A spin glass with local fields on the triangular lattice, repeating every 9 sites

The infinite triangular lattice consists of the integer points (x, y), with metric R² = x² + xy + y². Spins σ = ±1 have H = −Σ J σσ′ − Σ η σ, with bonds on the pairs at R² = 1. The couplings have periods (3,0) and (0,3). Counting x from 0 along each row, the rows y = 0 to 2 of a cell are abc, def, ghi. Two letters name a bond, which may cross into the next cell. Unless listed, J = 1 and η = 0.

Sample 1: J = −1 on ad, ah, be, ce, de; η = 1 on d.
Sample 2: J = −1 on bd, cg, hi; η = −1 on b, e; η = 1 on d, h; η = −2 on g; η = 2 on f, i.
Sample 3: J = −1 on af, gh; η = −1 on h; η = 2 on d, i.
Sample 4: J = −1 on ad, bh, ci, eg; η = −2 on b.

Bound each sample's ground-state energy per cell, E₀, over all configurations of the infinite lattice.

Per cell, E = −S + 2W, where S is the sum of the strengths |J| and |η|, and W is that sum over the broken (positive) terms. A loop with a negative product of J, or a path [a…b] with a negative product of J and its two end fields, must break one of these terms. If such loops and paths are weighted so that those through each term add to at most its strength, their total weight is at most W. Those tried here repeat no letter, paths have at most 6 terms, and loops must close in the infinite lattice.

Sample 1 has S = 28. Its shortest candidates have 3 terms (abd, abh, adf, agh, cef, deg), and the best weights give W ≥ 4. Breaking ad, ah, ce, de in every cell would pay for these, but gives bdge no break. Allowing up to 4 terms (18 candidates) gives 5.
The certificate puts weight 1/2 on adf, agh, abh, abd, acef, bdge, bcfe, cehf, dehg, degi. So E₀ ≥ −28 + 2·5 = −18.
Setting σ = +1 on the whole cell breaks ad, ah, be, ce, de, so W = 5 and E₀ = −18. The shortest loops and paths proved 80% of W. A ground state can break terms with spare strength only at zero density, and here these are ac, ag, bc, bh, bi, cg, ci, df, di, fh, fi, gi, hi, d.

Sample 2 has S = 37. Its shortest candidates have 3 terms ([bh], [bi], [de], [dg], [ef], [eh], [gh], [gi], [hi], abd, acg, bde, bhi, cgi, fhi), and the best weights give W ≥ 7.
The certificate puts weight 1 on acg, bde, fhi, [bi], [ef], [gh], [gi]. So E₀ ≥ −37 + 2·7 = −23.
Setting σ = +1 on the whole cell breaks bd, cg, hi, b, e, g (a single letter is a field), so W = 7 and E₀ = −23. Strength is spare on ab, ad, af, ah, bc, bh, ce, cf, ci, df, dg, di, eg, eh, d, f.

Sample 3 has S = 32. Its shortest candidates have 3 terms ([hi], acf, adf, agh, egh), and the best weights give W ≥ 3.
The certificate puts weight 1 on adf, egh, [hi]. So E₀ ≥ −32 + 2·3 = −26.
Setting σ = +1 on the whole cell breaks af, gh, h, so W = 3 and E₀ = −26. Strength is spare on ab, ac, ag, ah, bc, bd, be, bh, bi, ce, cf, cg, ci, de, dg, di, ef, fh, fi, gi, d, i.

Sample 4 has S = 29. Its shortest candidates have 3 terms (abd, abh, adf, bci, bhi, cgi, deg, egh), and the best weights give W ≥ 4.
The certificate puts weight 1 on adf, bhi, cgi, deg. So E₀ ≥ −29 + 2·4 = −21.
Setting σ = −1 on the whole cell breaks ad, bh, ci, eg, so W = 4 and E₀ = −21. Strength is spare on ab, ac, ag, ah, bc, bd, be, ce, cf, di, ef, eh, fh, fi, gh, b.

All this took 0.08 s.